Testing the correlations of five spins 1

Let Cᵢⱼ = ⟨Sᵢ·Sⱼ⟩, with ħ = 1. Does any state have these values?
  (a) C₁₂ = −0.7, C₁₃ = −0.8, C₁₄ = 0, C₁₅ = −0.8, C₂₃ = −0.4, C₂₄ = −1.2, C₂₅ = −1.4, C₃₄ = −0.9, C₃₅ = −1, C₄₅ = −0.6
  (b) C₁₂ = 0, C₁₃ = 0, C₁₄ = −1.2, C₁₅ = 0, C₂₃ = −0.4, C₂₄ = 0, C₂₅ = −0.4, C₃₄ = −0.8, C₃₅ = −0.8, C₄₅ = 0
  (c) C₁₂ = −1, C₁₃ = 0, C₁₄ = −0.5, C₁₅ = 0, C₂₃ = −1.2, C₂₄ = −0.2, C₂₅ = −0.4, C₃₄ = −0.2, C₃₅ = −0.3, C₄₅ = −1.8
  (d) C₁₂ = −1.2, C₁₃ = −1.3, C₁₄ = −1.2, C₁₅ = 0.5, C₂₃ = −0.6, C₂₄ = −0.6, C₂₅ = −0.3, C₃₄ = 0.1, C₃₅ = −0.6, C₄₅ = −1.3

(a) Each lies in a pair's range, [−2, 1]. The total spin S of a group fixes Σ Sᵢ·Sⱼ over its pairs at [S(S+1) − Σ s(s+1)]/2, and two groups with largest spins a ≥ b have a scalar product of at least −b(a + 1). So sums of C have floors, which the tables test on each group of sites.

For three sites, the sum over all pairs is at least (0 − 3·2)/2, at S = 0. The sum from each site in turn to the rest, such as C₁₂ + C₁₃, is at least (−1)·3.
sites | all pairs ≥ −3 | each site with the rest ≥ −3
1 2 3 | −1.9 | −1.5, −1.1, −1.2
1 2 4 | −1.9 | −0.7, −1.9, −1.2
1 2 5 | −2.9 | −1.5, −2.1, −2.2
1 3 4 | −1.7 | −0.8, −1.7, −0.9
1 3 5 | −2.6 | −1.6, −1.8, −1.8
1 4 5 | −1.4 | −0.8, −0.6, −1.4
2 3 4 | −2.5 | −1.6, −1.3, −2.1
2 3 5 | −2.8 | −1.8, −1.4, −2.4
2 4 5 | −3.2 | −2.6, −1.8, −2
3 4 5 | −2.5 | −1.9, −1.5, −1.6

So no state has them: C₂₄ + C₂₅ + C₄₅ = −1.2 − 1.4 − 0.6 = −3.2 is 6.7% beyond its floor.

(b) Each lies in a pair's range, [−2, 1].

sites | all pairs ≥ −3 | each site with the rest ≥ −3
1 2 3 | −0.4 | 0, −0.4, −0.4
1 2 4 | −1.2 | −1.2, 0, −1.2
1 2 5 | −0.4 | 0, −0.4, −0.4
1 3 4 | −2 | −1.2, −0.8, −2
1 3 5 | −0.8 | 0, −0.8, −0.8
1 4 5 | −1.2 | −1.2, −1.2, 0
2 3 4 | −1.2 | −0.4, −1.2, −0.8
2 3 5 | −1.6 | −0.8, −1.2, −1.2
2 4 5 | −0.4 | −0.4, 0, −0.4
3 4 5 | −1.6 | −1.6, −0.8, −0.8

For four sites, the sum over all pairs is at least (0 − 4·2)/2, at S = 0. The sum from each site in turn to the rest, such as C₁₂ + C₁₃ + C₁₄, is at least (−1)·4. The three ways of splitting them into two pairs give sums such as C₁₃ + C₁₄ + C₂₃ + C₂₄, of at least (−2)·3.
sites | all pairs ≥ −4 | each site with the rest ≥ −4 | two against two ≥ −6
1 2 3 4 | −2.4 | −1.2, −0.4, −1.2, −2 | −1.6, −2.4, −0.8
1 2 3 5 | −1.6 | 0, −0.8, −1.2, −1.2 | −0.8, −1.2, −1.2
1 2 4 5 | −1.6 | −1.2, −0.4, −1.2, −0.4 | −1.6, 0, −1.6
1 3 4 5 | −2.8 | −1.2, −1.6, −2, −0.8 | −2.8, −0.8, −2
2 3 4 5 | −2.4 | −0.8, −2, −0.8, −1.2 | −2, −1.6, −1.2

For five sites, the sum over all pairs is at least (0 − 5·2)/2, at S = 0. The sum from each site in turn to the rest, such as C₁₂ + C₁₃ + C₁₄ + C₁₅, is at least (−1)·5.
sites | all pairs ≥ −5 | each site with the rest ≥ −5
1 2 3 4 5 | −3.6 | −1.2, −0.8, −2, −2, −1.2

All pass, which alone proves nothing. They belong to the mixture of 40% (2,5)(3,4)↑₁, 40% (1,4)↑₂↓₃↑₅ and 20% (1,4)(3,5)↑₂, where (i,j) is a singlet and an arrow a fully polarized spin.

(c) Each lies in a pair's range, [−2, 1].

sites | all pairs ≥ −3 | each site with the rest ≥ −3
1 2 3 | −2.2 | −1, −2.2, −1.2
1 2 4 | −1.7 | −1.5, −1.2, −0.7
1 2 5 | −1.4 | −1, −1.4, −0.4
1 3 4 | −0.7 | −0.5, −0.2, −0.7
1 3 5 | −0.3 | 0, −0.3, −0.3
1 4 5 | −2.3 | −0.5, −2.3, −1.8
2 3 4 | −1.6 | −1.4, −1.4, −0.4
2 3 5 | −1.9 | −1.6, −1.5, −0.7
2 4 5 | −2.4 | −0.6, −2, −2.2
3 4 5 | −2.3 | −0.5, −2, −2.1

sites | all pairs ≥ −4 | each site with the rest ≥ −4 | two against two ≥ −6
1 2 3 4 | −3.1 | −1.5, −2.4, −1.4, −0.9 | −1.9, −2.9, −1.4
1 2 3 5 | −2.9 | −1, −2.6, −1.5, −0.7 | −1.6, −2.5, −1.7
1 2 4 5 | −3.9 | −1.5, −1.6, −2.5, −2.2 | −1.1, −3, −3.7
1 3 4 5 | −2.8 | −0.5, −0.5, −2.5, −2.1 | −1, −2, −2.6
2 3 4 5 | −4.1 | −1.8, −1.7, −2.2, −2.5 | −1.1, −3.6, −3.5

So no state has them: C₂₃ + C₂₄ + C₂₅ + C₃₄ + C₃₅ + C₄₅ = −1.2 − 0.2 − 0.4 − 0.2 − 0.3 − 1.8 = −4.1 is 2.5% beyond its floor.

(d) Each lies in a pair's range, [−2, 1].

sites | all pairs ≥ −3 | each site with the rest ≥ −3
1 2 3 | −3.1 | −2.5, −1.8, −1.9
1 2 4 | −3 | −2.4, −1.8, −1.8
1 2 5 | −1 | −0.7, −1.5, 0.2
1 3 4 | −2.4 | −2.5, −1.2, −1.1
1 3 5 | −1.4 | −0.8, −1.9, −0.1
1 4 5 | −2 | −0.7, −2.5, −0.8
2 3 4 | −1.1 | −1.2, −0.5, −0.5
2 3 5 | −1.5 | −0.9, −1.2, −0.9
2 4 5 | −2.2 | −0.9, −1.9, −1.6
3 4 5 | −1.8 | −0.5, −1.2, −1.9

So no state has them: C₁₂ + C₁₃ + C₂₃ = −1.2 − 1.3 − 0.6 = −3.1 is 3.3% beyond its floor.